An SU(N) antiferromagnet on a graph of six sites and seven bonds

Each site has one of N colours A, B, …, and Pᵢⱼ swaps two sites. Enclose the lowest eigenvalue E₀ of
  (a) H = 2P₁₂ + 2P₂₃ + P₂₄ + P₂₅ + 2P₂₆ + 2P₄₆ + 2P₅₆, with N = 4
  (b) H = P₁₂ + P₂₃ + P₂₄ + P₂₅ + P₂₆ + 4P₄₆ + 4P₅₆, with N = 3
  (c) H = P₁₂ + 4P₂₃ + P₂₄ + P₂₅ + 4P₂₆ + 2P₄₆ + 2P₅₆, with N = 3
  (d) H = 3P₁₂ + 3P₂₃ + 3P₂₄ + 3P₂₅ + 2P₂₆ + 4P₄₆ + 4P₅₆, with N = 3

Bounds are rounded outwards (lower ones down, upper ones up). Percentages come from the rounded numbers as printed.

(a) Each swap is ±1, so E₀ ≥ −12. A group of sites is classified by Young diagrams of at most N rows, written by their row lengths. The sum of the swaps of a new site with the group equals the content of the new box, its column minus its row (Jucys and Murphy). Too few colours forbid the lowest contents. Split H into the left sides of
  P₁₂ + P₂₃ + P₂₄ + P₂₆ ≥ −3: site 2's box has content at least 1 − N = −3
  P₁₂ + P₂₃ + P₂₅ + P₂₆ ≥ −3: site 2's box has content at least −3
  2P₄₆ + 2P₅₆ ≥ −4
The shared terms add up: 1 + 1 = 2 for P₁₂, P₂₃, P₂₆. So E₀ ≥ −10.

For an upper bound, take the antisymmetric states of colours BCD on sites 1, 2 and 3; ABC on sites 4, 5 and 6. A swap is −1 within a group, and between groups its mean is the chance that the two colours agree. So ⟨H⟩ = 2·(−1) + 2·(−1) + 2/9 + 2/9 + 2·(2/9) + 2·(−1) + 2·(−1) = −64/9 ≤ −7.1111.

Hence −10 ≤ E₀ ≤ −7.1111, a gap of 29% of the trial energy's depth below the spectrum's mean (at 3). Numerically (uncertified) E₀ ≈ −8.7106, so the upper bound has 55% of the slack.

(b) Each swap is ±1, so E₀ ≥ −13. The swaps of two new sites with a group add up to their two contents minus their own swap, which must be 1 if their boxes share a row and −1 if they share a column. Split H into the left sides of
  (1/2)(P₂₄ + P₂₅ + P₄₆ + P₅₆) ≥ −1: adding 2 and 6 to {4, 5} gives at least 1 − 2 − 1 from (1, 1), −1 + 0 − 1 from (2)
  (1/2)(P₁₂ + P₂₃ + P₂₄) ≥ −1: site 2's box has content at least −2
  (1/2)(P₁₂ + P₂₃ + P₂₅) ≥ −1: site 2's box has content at least −2
  P₂₆ + P₄₆ + P₅₆ ≥ −2: site 6's box has content at least −2
  (5/2)P₄₆ + (5/2)P₅₆ ≥ −5
Here 5/2 + 1/2 + 1 = 4 for P₄₆, P₅₆; 1/2 + 1/2 = 1 for P₂₄, P₂₅, P₁₂, P₂₃. So E₀ ≥ −10.

For an upper bound, take the antisymmetric states of colours ABC on sites 1, 2 and 3; ABC on sites 4, 5 and 6. So ⟨H⟩ = −1 − 1 + 1/3 + 1/3 + 1/3 + 4·(−1) + 4·(−1) = −9.

Hence −10 ≤ E₀ ≤ −9, a gap of 7.5% of the trial energy's depth below the spectrum's mean (at 13/3). Numerically E₀ ≈ −9.0000, so the lower bound has all of the slack.

(c) Each swap is ±1, so E₀ ≥ −15. Split H into the left sides of
  (1/2)(P₁₂ + P₂₃ + P₂₆) ≥ −1: site 2's box has content at least −2
  (1/2)(P₂₃ + P₂₄ + P₂₆) ≥ −1: site 2's box has content at least −2
  (1/2)(P₂₃ + P₂₅ + P₂₆) ≥ −1: site 2's box has content at least −2
  (1/2)(P₁₂ + P₂₃ + P₂₄ + P₂₅ + P₂₆) ≥ −1: site 2's box has content at least −2
  2(P₂₆ + P₄₆ + P₅₆) ≥ −4: site 6's box has content at least −2
  2P₂₃ ≥ −2
Here 2 + 1/2 + 1/2 + 1/2 + 1/2 = 4 for P₂₃; 1/2 + 1/2 = 1 for P₁₂, P₂₄, P₂₅; 1/2 + 1/2 + 1/2 + 1/2 + 2 = 4 for P₂₆. So E₀ ≥ −10.

For an upper bound, take the antisymmetric states of colours ABC on sites 1, 2 and 3; ABC on sites 4, 5 and 6. So ⟨H⟩ = −1 + 4·(−1) + 1/3 + 1/3 + 4·(1/3) + 2·(−1) + 2·(−1) = −7.

Hence −10 ≤ E₀ ≤ −7, a gap of 25% of the trial energy's depth below the spectrum's mean (at 5). Numerically E₀ ≈ −8.0075, so the lower bound has 66% of the slack.

(d) Each swap is ±1, so E₀ ≥ −22. Split H into the left sides of
  (3/2)(P₂₄ + P₂₅ + P₄₆ + P₅₆) ≥ −3: adding 2 and 6 to {4, 5} gives at least 1 − 2 − 1 from (1, 1), −1 + 0 − 1 from (2)
  (3/2)(P₁₂ + P₂₃ + P₂₄) ≥ −3: site 2's box has content at least −2
  (3/2)(P₁₂ + P₂₃ + P₂₅) ≥ −3: site 2's box has content at least −2
  2(P₂₆ + P₄₆ + P₅₆) ≥ −4: site 6's box has content at least −2
  (1/2)P₄₆ + (1/2)P₅₆ ≥ −1
Here 1/2 + 3/2 + 2 = 4 for P₄₆, P₅₆; 3/2 + 3/2 = 3 for P₂₄, P₂₅, P₁₂, P₂₃. So E₀ ≥ −14.

For an upper bound, take the antisymmetric states of colours ABC on sites 1, 2 and 3; ABC on sites 4, 5 and 6. So ⟨H⟩ = 3·(−1) + 3·(−1) + 3·(1/3) + 3·(1/3) + 2·(1/3) + 4·(−1) + 4·(−1) = −34/3 ≤ −11.3333.

Hence −14 ≤ E₀ ≤ −11.3333, a gap of 14% of the trial energy's depth below the spectrum's mean (at 22/3). Numerically E₀ ≈ −11.4031, so the lower bound has 97% of the slack.